Three lower bounds compared for a well between two plateaus

(a) A particle on the line has H = −d²/dx² + V with V = 20 tanh⁴x − tanh²x − tanh x (ħ²/2m = 1). E₀ is its lowest energy. Bound E₀ by a solvable potential, by a factorization and by Temple's inequality.
(b) As in (a), with V = 60 tanh⁴x − tanh²x − tanh x.

Bounds are rounded outwards (lower ones down, upper ones up), and energy variances are rounded up. Gaps, percentages and ratios of misses come from the rounded numbers as printed.

(a) Put t = tanh x ∈ (−1, 1), so that t′ = 1 − t² and V = 20t⁴ − t² − t, which tends to 20 on the left and 18 on the right.

The Rosen–Morse potential V₀ = 6t² − t has levels eₙ = 6 − (2 − n)² − (1/4)/(2 − n)² while 2 − n > √2/2, and a continuum from 5. Since
  V − V₀ + 5/8 = 20t⁴ − 7t² + 5/8 = 20(t² − 7/40)² + 1/80 ≥ 0
min–max gives E₀ ≥ 31/16 − 5/8 = 21/16.

For real W(x), integrating ‖ψ′ + Wψ‖² by parts gives H = A†A + U, with A = d/dx + W and U = V + W′ − W². As A†A ≥ 0, E₀ ≥ inf U, and a number lies under U if the difference can be written with no negative term. With W = kt³ + bt + a, U = −k²t⁶ + (−2bk − 3k + 20)t⁴ − 2akt³ + (−b² − b + 3k − 1)t² − (2ab + 1)t + b − a², and inf U is largest near a = −0.210, b = 2.08 and k = 1.96. For W = 2t³ + 61t/30 − 13/60,
  W′ = −6t⁴ + 119t²/30 + 61/30 and W² = 4t⁶ + 122t⁴/15 − 13t³/15 + 3721t²/900 − 793t/900 + 169/3600
  U = −4t⁶ + 88t⁴/15 + 13t³/15 − 1051t²/900 − 107t/900 + 7151/3600
  U − 19/10 = (t − 3/10)²[(t + 1)[(t + 2/5)²(115/24 − 4t) + (1/120)(t − 2/5)²] + 7/1125] + (7519/450000 − 289t/28125) ≥ 0
so E₀ ≥ 19/10 = 1.9.

Let E₁ be the bottom of the rest of the spectrum. The Rosen–Morse potential V₀ = 130t²/9 − 10t/9 has levels eₙ = 130/9 − (10/3 − n)² − (25/81)/(10/3 − n)² while 10/3 − n > √5/3, and a continuum from 40/3. Since
  V − V₀ + 13/4 = 20t⁴ − 139t²/9 + t/9 + 13/4 = 20(t² − 2/5)² + (5/9)(t + 1/10)² + 2/45 ≥ 0
min–max gives E₁ ≥ 3944/441 − 13/4 = 10043/1764 > 11/2. If E₁ ≥ ρ, then (H − E₀)(H − ρ) ≥ 0, so a state of mean energy η < ρ and variance σ² gives Temple's bounds η − σ²/(ρ − η) ≤ E₀ ≤ η.

For ψ = φ = sech³x, (H − 3)ψ = (20t⁴ − 13t² − t)φ. Averaging over the normalized φ², (n + 6)⟨tⁿ⁺¹⟩ = n⟨tⁿ⁻¹⟩, so ⟨t⟩ = 0, ⟨t²⟩ = 1/7, ⟨t³⟩ = 0, ⟨t⁴⟩ = 1/21, ⟨t⁵⟩ = 0, ⟨t⁶⟩ = 5/231 and ⟨t⁸⟩ = 5/429. Then
  (ψ, (H − 3)ψ) = ⟨20t⁴ − 13t² − t⟩ = 20/21 − 13/7 = −19/21
  ‖(H − 3)ψ‖² = ⟨400t⁸ − 520t⁶ − 40t⁵ + 169t⁴ + 26t³ + t²⟩ = 2000/429 − 2600/231 + 169/21 + 1/7 = 436/273
so η = 3 − 19/21 = 44/21 and σ² = 436/273 − (19/21)² = 4463/5733. Thus E₀ ≥ 44/21 − (4463/5733)/(11/2 − 44/21) = 3470/1859 > 1.866.

So 1.900 ≤ E₀ ≤ 2.096, a gap of 8.6% of the zero-point energy (2.27). Numerically (uncertified) E₀ ≈ 2.0333. On the same scale the lower bounds 1.312, 1.900 and 1.866 miss it by 32%, 5.9% and 7.4%, and the upper by 2.8%. Here the factorization comes 0.1673/0.1333 ≈ 1.3 times closer than Temple's inequality.

(b) Put t = tanh x ∈ (−1, 1), so that t′ = 1 − t² and V = 60t⁴ − t² − t, which tends to 60 on the left and 58 on the right.

The Rosen–Morse potential V₀ = 336t²/25 − 32t/25 has levels eₙ = 336/25 − (16/5 − n)² − (256/625)/(16/5 − n)² while 16/5 − n > 4/5, and a continuum from 304/25. Since
  V − V₀ + 1 = 60t⁴ − 361t²/25 + 7t/25 + 1 = 60(t² − 1/8)² + (14/25)(t + 1/4)² + 11/400 ≥ 0
min–max gives E₀ ≥ 79/25 − 1 = 54/25.

With W = bt³ + at, U = −b²t⁶ + (−2ab − 3b + 60)t⁴ + (−a² − a + 3b − 1)t² − t + a, and inf U is largest near a = 3.21 and b = 4.21. For W = 4t³ + 10t/3,
  W′ = −12t⁴ + 26t²/3 + 10/3 and W² = 16t⁶ + 80t⁴/3 + 100t²/9
  U = −16t⁶ + 64t⁴/3 − 31t²/9 − t + 10/3
  U − 545/192 = −16t⁶ + 64t⁴/3 − 31t²/9 − t + 95/192 = (t − 3/8)²[(t + 3/8)²[16(t + 1)(1 − t) + 5/6] + 907/1152] + (629/768)(t − 1/4)² ≥ 0
so E₀ ≥ 545/192 > 2.838.

The Rosen–Morse potential V₀ = 304t²/9 − 8t/9 has levels eₙ = 304/9 − (16/3 − n)² − (16/81)/(16/3 − n)² while 16/3 − n > 2/3, and a continuum from 296/9. Since
  V − V₀ + 11/2 = 60t⁴ − 313t²/9 − t/9 + 11/2 = 60(t² − 3/10)² + (11/9)(t − 1/22)² + 193/1980 ≥ 0
min–max gives E₁ ≥ 22799/1521 − 11/2 = 28867/3042 > 28/3.

For ψ = φ = sech⁵x, (H − 5)ψ = (60t⁴ − 31t² − t)φ. Averaging over the normalized φ², (n + 10)⟨tⁿ⁺¹⟩ = n⟨tⁿ⁻¹⟩, so ⟨t⟩ = 0, ⟨t²⟩ = 1/11, ⟨t³⟩ = 0, ⟨t⁴⟩ = 3/143, ⟨t⁵⟩ = 0, ⟨t⁶⟩ = 1/143 and ⟨t⁸⟩ = 7/2431. Then
  (ψ, (H − 5)ψ) = ⟨60t⁴ − 31t² − t⟩ = 180/143 − 31/11 = −223/143
  ‖(H − 5)ψ‖² = ⟨3600t⁸ − 3720t⁶ − 120t⁵ + 961t⁴ + 62t³ + t²⟩ = 25200/2431 − 3720/143 + 2883/143 + 1/11 = 11192/2431
so η = 5 − 223/143 = 492/143 and σ² = 11192/2431 − (223/143)² < 2.18. Thus E₀ ≥ 492/143 − 2.18/(28/3 − 492/143) > 3.070.

So 3.070 ≤ E₀ ≤ 3.441, a gap of 11% of the zero-point energy (3.51). Numerically (uncertified) E₀ ≈ 3.3604. On the same scale the lower bounds 2.160, 2.838 and 3.070 miss it by 34%, 15% and 8.3%, and the upper by 2.3%. Here Temple's inequality comes 0.5224/0.2904 ≈ 1.8 times closer than the factorization.